An electron in a fourfold-symmetric island with 10 facets

In nm, the crystal is cut out by z ≥ 0, z ≤ 4, x + z ≤ 7 and x + 2z ≤ 9, with their images under x → −x, y → −y and x ↔ y. Bound the lowest eigenvalue λ of the continuum −∇² with hard walls, and the confinement energy 38.1λ/m meV for an effective mass of m = 0.04 electron masses.

Bounds are rounded outwards (lower ones down, upper ones up). Gaps, percentages and energies in meV come from the printed bounds.

facet | copies | corners | area | distance from (0, 0, 5/2) | copies×area/distance
z = 0 | 1 | (−7, −7, 0), (7, −7, 0), (7, 7, 0), (−7, 7, 0) | 196 | 5/2 | 392/5
z = 4 | 1 | (−1, −1, 4), (1, −1, 4), (1, 1, 4), (−1, 1, 4) | 4 | 3/2 | 8/3
x + z = 7 | 4 | (7, −7, 0), (7, 7, 0), (5, 5, 2), (5, −5, 2) | 24√2 | 9√2/4 | 128/3
x + 2z = 9 | 4 | (1, −1, 4), (5, −5, 2), (5, 5, 2), (1, 1, 4) | 12√5 | 4√5/5 | 60

The volume is 490/3 + 2 + 144 + 64 = 1120/3, and a ball of that volume has a lower level (Faber–Krahn), so λ ≥ 0.4946. A trial state that is constant on scaled copies of the surface gives λ ≤ π²Σ(area/distance)/(3×volume) ≈ π²×183.73/(3×373.33), at most 1.620.

The section at height z has the area S = 196 − 56z + 4z² for 0 ≤ z ≤ 2 and 324 − 144z + 16z² for 2 ≤ z ≤ 4. By Faber–Krahn in the plane it costs at least V = (2.4048255…)²π/S, so the lowest level of −f″ + Vf is a lower bound. With each slab's least V, integrate −f″ + Vf = 0.84f downwards from f(4) = 0:

down to z | largest S | V ≥ | −f′/f
3.75 | 9.000 | 2.01 | 4.10
3.5 | 16.00 | 1.13 | 2.07
3.25 | 25.00 | 0.726 | 1.34
3 | 36.00 | 0.504 | 0.940
2.75 | 49.00 | 0.370 | 0.664
2.5 | 64.00 | 0.283 | 0.448
2.25 | 81.00 | 0.224 | 0.262
2 | 100.0 | 0.181 | 0.089
1.75 | 110.3 | 0.164 | −0.081
1.5 | 121.0 | 0.150 | −0.261
1.25 | 132.3 | 0.137 | −0.470
1 | 144.0 | 0.126 | −0.740
0.75 | 156.3 | 0.116 | −1.14
0.5 | 169.0 | 0.107 | −1.86
0.25 | 182.3 | 0.0996 | −3.88
0 | 196.0 | 0.0926 | −298

With no node, λ ≥ 0.84. Among states even under x → −x and y → −y, Liu's Crouzeix–Raviart bound (10708 faces) puts the first two levels above 0.913 and 1.53. Given the second, Lehmann–Goerisch turns each Ritz upper bound into a lower one, here with polynomials on 110 tetrahedra:

degree | functions | lower | upper | gap/upper | time
2 | 125 | 1.022 | 1.074 | 4.8% | 30 ms
3 | 443 | 1.0552 | 1.0583 | 0.29% | 70 ms
4 | 1078 | 1.05702 | 1.05749 | 0.044% | 0.1 s
6 | 3739 | 1.057305 | 1.057385 | 0.0076% | 0.8 s

With 1.057305 ≤ λ ≤ 1.057385, the energy is 1007.08 to 1007.16 meV, of which Faber–Krahn proves 47% and the slices 79%. The lowest level that is odd under x → −x lies in [1.5237, 1.5252], by the same method, so it is 444.1 to 445.7 meV higher.